Replacing the long-range repulsion in a C₁₁H₁₁ radical with one square by a short-range lower bound

The molecule is C₁₁H₁₁, with the SMILES [CH2]C(=C)C=C1C=C(C=C)C1=C. Its 11 carbons, numbered in that order, have one π orbital each, and the 11 bonds are 1–2–3, 4–5–6–7–8–9, 10–11, 2–4, 5–10 and 7–10. The Hamiltonian is H = −t Σ hᵢⱼ + U Σ nᵢ↑nᵢ↓ + Σ Vᵢⱼ(nᵢ − 1)(nⱼ − 1), where hᵢⱼ = Σσ (c†ᵢσ cⱼσ + h.c.) hops along a bond. Here t = 2.4 eV and U = 11.26 eV. The geometry is idealized as flat, with bonds of 1.4 Å, regular rings, radial bonds from the rings and 120° angles in the chains; 1–2–4–5, 2–4–5–10 and 10–7–8–9 are trans. The last sum has each pair of atoms once. At r Å apart, Vᵢⱼ is Ohno's form U/√(1 + (Ur/14.4)²) rounded to 0.01 eV, which at the shortest distances gives 7.59 eV at 1.40 Å, 6.11 eV at 1.98 Å and 5.25 eV at 2.425 Å.

E₀ is the lowest energy of this finite Pariser–Parr–Pople model with 11 π electrons. How much of the repulsion can a short-range model keep, while staying below it as an operator?

Bounds are rounded outwards (lower ones down, upper ones up), and the uniform repulsion W is rounded down. Errors come from the printed numbers.

Up to one-body terms the repulsion is ½Σᵢⱼ Vᵢⱼnᵢnⱼ, with Vᵢᵢ = U. Some of its rows are:
atom 1: 11.26, 7.59, 5.25, 5.25, 3.67, 3.08, 2.50, 2.03, 1.87, 2.79, 2.44
atom 2: 7.59, 11.26, 7.59, 7.59, 5.25, 4.30, 3.24, 2.50, 2.28, 3.60, 2.93
atom 3: 5.25, 7.59, 11.26, 5.25, 4.68, 4.70, 3.31, 2.61, 2.50, 3.30, 2.61
atom 4: 5.25, 7.59, 5.25, 11.26, 7.59, 4.99, 3.98, 2.91, 2.50, 4.99, 3.98
atom 5: 3.67, 5.25, 4.68, 7.59, 11.26, 7.59, 6.11, 3.98, 3.24, 7.59, 4.99
atom 6: 3.08, 4.30, 4.70, 4.99, 7.59, 11.26, 7.59, 4.99, 4.30, 6.11, 3.98

Put xᵢ = nᵢ − 1, so that Σxᵢ = 0; all eigenvalues below are on such neutral vectors. If V − W is positive semidefinite on them, dropping ½x·(V − W)x can only lower the energy. This is Onsager's argument, and it leaves the repulsion W and a one-body potential. The simpler model's ground state, tried in the full H, also gives an upper bound. A uniform on-site W can be as large as V's least eigenvalue, 1.671 eV, whose charge pattern is (0.03, −0.15, 0.03, 0.25, −0.48, 0.34, −0.46, 0.22, −0.09, 0.50, −0.19). With W = 1.67 eV, the dropped term's mean in H's numerical ground state is spread over V's eigenvectors as follows.

eigenvalue v | ⟨x²⟩ along it | ½(v − 1.67)⟨x²⟩
1.671 | 0.6809 | 0.0003
2.156 | 0.5919 | 0.144
2.708 | 0.5521 | 0.287
3.314 | 0.5173 | 0.425
4.276 | 0.4798 | 0.625
5.749 | 0.2671 | 0.545
6.254 | 0.2084 | 0.478
8.610 | 0.1975 | 0.685
12.366 | 0.0819 | 0.438
19.638 | 0.0553 | 0.497

A small semidefinite program then chooses, for each of three ranges, a W that is positive semidefinite on neutral vectors and makes that mean nearly least, and V − W ⪰ 0 is checked exactly after rounding. The longest-ranged W is not shown. The table has each entry where some W isn't 0.

atom or pair | V | W on-site | W up to one bond
1 | 11.26 | 5.79 | 4.96
2 | 11.26 | 0.07 | 5.19
3 | 11.26 | 5.42 | 5.46
4 | 11.26 | 3.06 | 4.44
5 | 11.26 | 0.88 | 2.81
6 | 11.26 | 2.45 | 3.60
7 | 11.26 | 1.61 | 3.35
8 | 11.26 | 0.84 | 5.15
9 | 11.26 | 4.89 | 6.57
10 | 11.26 | 0.25 | 3.23
11 | 11.26 | 5.05 | 6.50
1–2 | 7.59 | 0 | 1.85
2–3 | 7.59 | 0 | 2.12
2–4 | 7.59 | 0 | 1.53
4–5 | 7.59 | 0 | 0.92
5–6 | 7.59 | 0 | 0.63
5–10 | 7.59 | 0 | 0.61
6–7 | 7.59 | 0 | 0.72
7–8 | 7.59 | 0 | 1.26
7–10 | 7.59 | 0 | 0.65
8–9 | 7.59 | 0 | 2.40
10–11 | 7.59 | 0 | 1.68

Each interacting model's energy is certified by Barta's inequality in Lieb's cone of spin-reflection-positive states, in about 3.4 s. The best determinant found gives −20.518 eV, which is 1.509 eV above the last row's upper bound. Errors are measured from that bound, as shares of this correlation energy.

W | largest eigenvalue of V − W | dropped term's mean in H's state | Σ⟨nᵢ↑nᵢ↓⟩ in the simpler model | E₀ ≥ | E₀ ≤ | lower bound's error
none (Hartree) | 19.64 | 7.157 | 2.62 | −31.109 | −19.685 | 602%
uniform on-site | 17.97 | 4.124 | 2.29 | −27.003 | −20.896 | 330%
on-site | 17.10 | 2.786 | 2.06 | −25.320 | −21.351 | 218%
up to one bond | 11.97 | 1.377 | 1.97 | −23.553 | −21.846 | 101%
up to two bonds | 7.36 | 0.581 | 1.88 | −22.647 | −21.982 | 41%
all of V | 0.00 | 0.000 | 1.82 | −22.028 | −22.027 | –

Cutting V off in the fluctuations x, while keeping the one-body potential, isn't safe. Taking U alone or U and the bonds' Vᵢⱼ as W leaves least eigenvalues of −9.59 and −10.88 eV in V − W, and gives energies of about −12.836 and −30.086 eV, the first of which is above E₀.